Quenched free energy of a disordered three-state Potts ladder

Each site of an infinite two-leg ladder has one of three colours. A step adds a rung, with weight u if its colours agree or v if not, times x for each leg along which the colour repeats. Steps are independently of type A with (u, v) = (4, 1) or B with (u, v) = (1, 4), with probabilities 3/4 and 1/4, and x = 4 throughout. Bound γ = lim ⟨ln Z⟩/N = −βf per step.

Bounds are rounded outwards (lower ones down, upper ones up), as are the least and greatest ratios below. Gaps come from the printed numbers.

The state is the last rung, alike or unlike. From the old state (row) to the new (column), the transfer matrices are A = [72 18; 36 27] and B = [18 72; 9 108].

By Jensen, averaging Z itself bounds γ from above: (3/4)A + (1/4)B = [234 126; 117 189]/4 has the characteristic polynomial 4λ² − 423λ + 7371 and top eigenvalue (423 + 9√753)/8 ≈ 83.7460, so γ ≤ 4.4278. Multiplying each type's matrix by some c > 0 only adds ⟨ln c⟩ to γ, but can improve this annealed bound (Morita). Annealing shifts the types' frequencies to 0.721 and 0.279, and c = (8, 7) counters that. It gives [1854 936; 927 1404]/4, with eigenvalue (1629 + 9√11337)/4 ≈ 646.8195, and subtracting (3/4) ln 8 + (1/4) ln 7 leaves γ ≤ 4.4261. Such weights on runs of 2, 3 and 4 steps give 4.42353, 4.4234297 and 4.4234262. From below, ln Z is convex in the entries' logarithms, so each entry may be replaced by its geometric mean: [50.9117 25.4558; 25.4558 38.1838] has eigenvalue 70.7870, and γ ≥ 4.2596.

End the product of matrices with the column e = (3, 2), which doesn't change γ. A step M after the k steps W multiplies Z by a weighted mean of the ratios of WMe's components to We's, whatever came earlier. So the mean logarithms of the least and greatest ratio bound γ.
k = 0: Ae = (252, 162): 81 to 84; Be = (198, 243): 66 to 243/2. So (3/4) ln 81 + (1/4) ln 66 ≤ γ ≤ (3/4) ln 84 + (1/4) ln(243/2), or 4.343 ≤ γ ≤ 4.524.
k = 1: AAe = (21060, 13446): 83 to 585/7; ABe = (18630, 13689): 1035/14 to 169/2; BAe = (16200, 19764): 244/3 to 900/11; BBe = (21060, 28026): 1170/11 to 346/3. So (9/16) ln 83 + (3/16) ln(1035/14) + (3/16) ln(244/3) + (1/16) ln(1170/11) ≤ γ ≤ (9/16) ln(585/7) + (3/16) ln(169/2) + (3/16) ln(900/11) + (1/16) ln(346/3), or 4.408 ≤ γ ≤ 4.444.
k = 2: AAAe = (1758348, 1121202): 6921/83 to 5427/65; AABe = (1587762, 1040283): 75.392 to 77.368; ABAe = (1522152, 1116828): 81.585 to 81.705; ABBe = (2020788, 1514862): 108.469 to 110.663; BAAe = (1347192, 1641708): 5067/61 to 2079/25; BABe = (1320948, 1646082): 4077/50 to 83.287; BBAe = (1714608, 2280312): 81.364 to 5292/65; BBBe = (2396952, 3216348): 7398/65 to 114.764. The unrounded ratios give 4.4206 ≤ γ ≤ 4.4274.
k = 3: AAAAe = (146782692, 93572982): 83.457 to 5593/67; AAABe = (133043958, 85247073): 75.664 to 76.032; AABAe = (129697848, 84951828): 81.662 to 81.686; AABBe = (172764252, 113649642): 108.809 to 109.249; ABAAe = (126548568, 92825028): 83.114 to 2411/29; ABABe = (124737732, 91998342): 4753/58 to 82.375; ABBAe = (164497392, 123294312): 81.389 to 6268/77; ABBBe = (230474808, 173131668): 8782/77 to 114.289; BAAAe = (112376808, 136914948): 83.397 to 6423/77; BAABe = (103480092, 126640422): 76.811 to 77.140; BABAe = (107810352, 134316792): 81.597 to 81.616; BABBe = (145444248, 181792188): 110.105 to 110.440; BBAAe = (142452432, 189429192): 83.071 to 4071/49; BBABe = (142294968, 189665388): 8133/98 to 83.176; BBBAe = (195045408, 261705168): 81.367 to 81.373; BBBBe = (274722192, 368938152): 114.613 to 114.708. The unrounded ratios give 4.4229 ≤ γ ≤ 4.4242.

Gaps are relative to the plain annealed bound's excess over the last row's midpoint, 0.0044.
k | sequences | γ ≥ | γ ≤ | gap | time
3 | 16 | 4.4229 | 4.4242 | 30% | <0.01 s
4 | 32 | 4.42332 | 4.42357 | 5.7% | <0.01 s
5 | 64 | 4.423407 | 4.423453 | 1.0% | <0.01 s
6 | 128 | 4.4234225 | 4.4234310 | 0.19% | <0.01 s
7 | 256 | 4.4234253 | 4.4234270 | 0.039% | <0.01 s
8 | 512 | 4.42342588 | 4.42342619 | 0.0070% | <0.01 s

The periodic chain AABA grows at 4.3943 per step, below γ. Long pure stretches, with eigenvalues (99 + 9√57)/2 and 63 + 9√33, give 4.5040, above γ.